Ising asymmetric ladder, with J₁, J₂, J₃, J₄, J₅, J₆ and h

Each cell of an infinite asymmetric ladder has spins a and b, each ±1. A prime marks a spin of the previous cell, and a double prime one of the cell before that. The energy is the sum over cells of w = J₁ab + J₂aa′ + J₃bb′ + J₄ab′ + J₅aba′b′ + J₆bb″ − h(a + b). Bound the least energy per cell, E₀, over all sequences, for (J₁, J₂, J₃, J₄, J₅, J₆, h) = (−6, 6, −5, 3, −6, 5, 1), (5, 2, 1, 2, −3, 2, 1) and (4, 4, 1, 3, −2, 1, 9).

Write a cell (a, b) as U = ++, X = +−, Y = −+ or D = −−. A sequence is a walk v → v′ on 16 states, the last two cells, and w(x) is the cost of appending x. For any function u, u(v′) − u(v) telescopes, so E₀ ≥ min [w + u(v′) − u(v)] over all steps. Any cycle's mean cost is an upper bound, and the best u reaches the minimum mean cycle.

For (−6, 6, −5, 3, −6, 5, 1), no step is cheaper than appending U to XD, so E₀ ≥ −6 − 6 + 5 − 3 − 6 − 5 − 2 = −23. Let fₖ(v) = min [w + fₖ₋₁(v′)], with f₀ = 0, be the least cost of k steps from v.

v | w(U) | w(X) | w(Y) | w(D) | f₁ | f₂ | f₃ | f₄
UU | −5 | 21 | 3 | −19 | −19 | −32 | −53 | −68
UX | 11 | −7 | 7 | −11 | −11 | −34 | −49 | −68
UY | −5 | −3 | 3 | 5 | −5 | −24 | −37 | −58
UD | −13 | −7 | 31 | −11 | −13 | −34 | −49 | −68
XU | −15 | 31 | −7 | −9 | −15 | −34 | −47 | −68
XX | 1 | 3 | −3 | −1 | −3 | −24 | −39 | −58
XY | −15 | 7 | −7 | 15 | −15 | −34 | −47 | −68
XD | −23 | 3 | 21 | −1 | −23 | −38 | −57 | −70
YU | −5 | 21 | 3 | −19 | −19 | −32 | −53 | −68
YX | 11 | −7 | 7 | −11 | −11 | −34 | −49 | −68
YY | −5 | −3 | 3 | 5 | −5 | −24 | −37 | −58
YD | −13 | −7 | 31 | −11 | −13 | −34 | −49 | −68
DU | −15 | 31 | −7 | −9 | −15 | −34 | −47 | −68
DX | 1 | 3 | −3 | −1 | −3 | −24 | −39 | −58
DY | −15 | 7 | −7 | 15 | −15 | −34 | −47 | −68
DD | −23 | 3 | 21 | −1 | −23 | −38 | −57 | −70

Cutting the walk into free pieces of k steps gives E₀ ≥ min fₖ/k = −23, −19, −19, −35/2. Karp's algorithm finds the cycle (UUDD), which gives E₀ ≤ −17, leaving gaps of 15%, 5.0%, 5.0%, 1.3%. Gaps are relative to the full range of the energy per cell, from the minimum to the maximum mean cycle, 40. Take u = min [fₖ + 17k] over k = 0 to 4. Then no excess Δ = w + u(v′) − u(v) + 17 is negative:

v | u | Δ(U) | Δ(X) | Δ(Y) | Δ(D)
UU | −2 | 12 | 40 | 22 | 0
UX | 0 | 28 | 10 | 24 | 0
UY | 0 | 10 | 14 | 20 | 22
UD | 0 | 4 | 10 | 48 | 0
XU | 0 | 0 | 48 | 10 | 8
XX | 0 | 18 | 20 | 14 | 10
XY | 0 | 0 | 24 | 10 | 32
XD | −6 | 0 | 26 | 44 | 16
YU | −2 | 12 | 40 | 22 | 0
YX | 0 | 28 | 10 | 24 | 0
YY | 0 | 10 | 14 | 20 | 22
YD | 0 | 4 | 10 | 48 | 0
DU | 0 | 0 | 48 | 10 | 8
DX | 0 | 18 | 20 | 14 | 10
DY | 0 | 0 | 24 | 10 | 32
DD | −6 | 0 | 26 | 44 | 16

Δ vanishes along DD → DU → UU → UD → DD, which repeats (UUDD), so E₀ = J₁ + J₅ − J₆ = −17. No other cycle ties. A cheapest fault, …(UUDD) UUDUUDD (UUDD)…, pays 4 on UD → DU. Now vary J₅ alone. As E₀ is concave, certificates at the crossings and limits (not shown) prove the whole table.

a ground state | E₀ | range
(UUDD) | J₅ − 11 | J₅ ≤ −1
(UYUDXD) | (−37 − J₅)/3 | −1 ≤ J₅ ≤ 5
(UYUDX) | (−55 − 3J₅)/5 | 5 ≤ J₅ ≤ 15/2
(UYDX) | −8 − J₅ | J₅ ≥ 15/2

For (5, 2, 1, 2, −3, 2, 1), no step is cheaper than appending X to UY, so E₀ ≥ −5 − 2 − 1 + 2 − 3 − 2 = −11.

v | w(U) | w(X) | w(Y) | w(D) | f₁ | f₂ | f₃ | f₄
UU | 7 | −1 | −3 | −3 | −3 | −14 | −23 | −34
UX | 7 | −9 | −7 | 9 | −9 | −20 | −29 | −40
UY | 9 | −11 | −5 | 7 | −11 | −20 | −31 | −40
UD | −3 | −7 | 3 | 7 | −7 | −18 | −27 | −38
XU | 3 | 3 | −7 | 1 | −7 | −18 | −27 | −38
XX | 3 | −5 | −11 | 13 | −11 | −20 | −31 | −40
XY | 5 | −7 | −9 | 11 | −9 | −20 | −29 | −40
XD | −7 | −3 | −1 | 11 | −7 | −14 | −25 | −34
YU | 7 | −1 | −3 | −3 | −3 | −14 | −23 | −34
YX | 7 | −9 | −7 | 9 | −9 | −20 | −29 | −40
YY | 9 | −11 | −5 | 7 | −11 | −20 | −31 | −40
YD | −3 | −7 | 3 | 7 | −7 | −18 | −27 | −38
DU | 3 | 3 | −7 | 1 | −7 | −18 | −27 | −38
DX | 3 | −5 | −11 | 13 | −11 | −20 | −31 | −40
DY | 5 | −7 | −9 | 11 | −9 | −20 | −29 | −40
DD | −7 | −3 | −1 | 11 | −7 | −14 | −25 | −34

So E₀ ≥ min fₖ/k = −11, −10, −31/3, −10. Karp's algorithm finds the cycle (XXYY), which gives E₀ ≤ −10, leaving gaps of 4.8%, 0, 1.6%, 0. Gaps are relative to the full range, 21. Take u = min [fₖ + 10k] over k = 0 to 4. Then no excess Δ = w + u(v′) − u(v) + 10 is negative:

v | u | Δ(U) | Δ(X) | Δ(Y) | Δ(D)
UU | 0 | 17 | 9 | 6 | 7
UX | 0 | 17 | 0 | 3 | 19
UY | −1 | 20 | 0 | 5 | 18
UD | 0 | 7 | 2 | 13 | 17
XU | 0 | 13 | 13 | 2 | 11
XX | −1 | 14 | 5 | 0 | 24
XY | 0 | 15 | 3 | 0 | 21
XD | 0 | 3 | 6 | 9 | 21
YU | 0 | 17 | 9 | 6 | 7
YX | 0 | 17 | 0 | 3 | 19
YY | −1 | 20 | 0 | 5 | 18
YD | 0 | 7 | 2 | 13 | 17
DU | 0 | 13 | 13 | 2 | 11
DX | −1 | 14 | 5 | 0 | 24
DY | 0 | 15 | 3 | 0 | 21
DD | 0 | 3 | 6 | 9 | 21

Δ vanishes along YY → YX → XX → XY → YY, which repeats (XXYY), so E₀ = J₅ − J₁ − J₆ = −10. No other cycle ties. A cheapest fault, …(XXYY) XYY (XXYY)…, pays 3 on YX → XY. Now vary h ≥ 0 alone.

a ground state | E₀ | range
(XXYY) | −10 | 0 ≤ h ≤ 9
(UYXX) | (−11 − h)/2 | 9 ≤ h ≤ 29/3
(U) | 9 − 2h | h ≥ 29/3

For (4, 4, 1, 3, −2, 1, 9), no step is cheaper than appending U to XD, so E₀ ≥ 4 − 4 − 1 − 3 − 2 − 1 − 18 = −25.

v | w(U) | w(X) | w(Y) | w(D) | f₁ | f₂ | f₃ | f₄
UU | −7 | 3 | −7 | 11 | −7 | −18 | −27 | −36
UX | −11 | −5 | −7 | 23 | −11 | −20 | −31 | −40
UY | −11 | −9 | −3 | 23 | −11 | −20 | −29 | −40
UD | −23 | −9 | 5 | 27 | −23 | −32 | −43 | −52
XU | −9 | 5 | −9 | 13 | −9 | −20 | −29 | −38
XX | −13 | −3 | −9 | 25 | −13 | −22 | −33 | −42
XY | −13 | −7 | −5 | 25 | −13 | −20 | −31 | −40
XD | −25 | −7 | 3 | 29 | −25 | −34 | −45 | −54
YU | −7 | 3 | −7 | 11 | −7 | −18 | −27 | −36
YX | −11 | −5 | −7 | 23 | −11 | −20 | −31 | −40
YY | −11 | −9 | −3 | 23 | −11 | −20 | −29 | −40
YD | −23 | −9 | 5 | 27 | −23 | −32 | −43 | −52
DU | −9 | 5 | −9 | 13 | −9 | −20 | −29 | −38
DX | −13 | −3 | −9 | 25 | −13 | −22 | −33 | −42
DY | −13 | −7 | −5 | 25 | −13 | −20 | −31 | −40
DD | −25 | −7 | 3 | 29 | −25 | −34 | −45 | −54

So E₀ ≥ min fₖ/k = −25, −17, −15, −27/2. Karp's algorithm finds the cycle (UYX), which gives E₀ ≤ −29/3, leaving gaps of 40%, 19%, 14%, 9.9%. Gaps are relative to the full range, 116/3. Take u = min [fₖ + (29/3)k] over k = 0 to 4. Then no excess Δ = w + u(v′) − u(v) + 29/3 is negative:

v | u | Δ(U) | Δ(X) | Δ(Y) | Δ(D)
UU | 0 | 8/3 | 32/3 | 4/3 | 20/3
UX | −2 | 0 | 8/3 | 4/3 | 56/3
UY | −4/3 | 0 | 0 | 20/3 | 20
UD | −14 | 0 | 32/3 | 76/3 | 104/3
XU | −2/3 | 4/3 | 40/3 | 0 | 28/3
XX | −4 | 0 | 20/3 | 4/3 | 68/3
XY | −10/3 | 0 | 4 | 20/3 | 24
XD | −16 | 0 | 44/3 | 76/3 | 116/3
YU | 0 | 8/3 | 32/3 | 4/3 | 20/3
YX | −2 | 0 | 8/3 | 4/3 | 56/3
YY | −4/3 | 0 | 0 | 20/3 | 20
YD | −14 | 0 | 32/3 | 76/3 | 104/3
DU | −2/3 | 4/3 | 40/3 | 0 | 28/3
DX | −4 | 0 | 20/3 | 4/3 | 68/3
DY | −10/3 | 0 | 4 | 20/3 | 24
DD | −16 | 0 | 44/3 | 76/3 | 116/3

Δ vanishes along YX → XU → UY → YX, which repeats (UYX), so E₀ = (−J₁ − J₂ − J₃ − J₄ − J₅ − J₆ − 2h)/3 = −29/3. No other cycle ties. A cheapest fault, …(UYX) UYUYX (UYX)…, pays 4/3 on YU → UY. Now vary J₄ alone.

a ground state | E₀ | range
(U) | J₄ − 10 | J₄ ≤ −1
(UYXY) | (J₄ − 21)/2 | −1 ≤ J₄ ≤ 11/5
(UYX) | (−26 − J₄)/3 | 11/5 ≤ J₄ ≤ 7
(UYXX) | (−15 − J₄)/2 | 7 ≤ J₄ ≤ 11
(UD) | −2 − J₄ | J₄ ≥ 11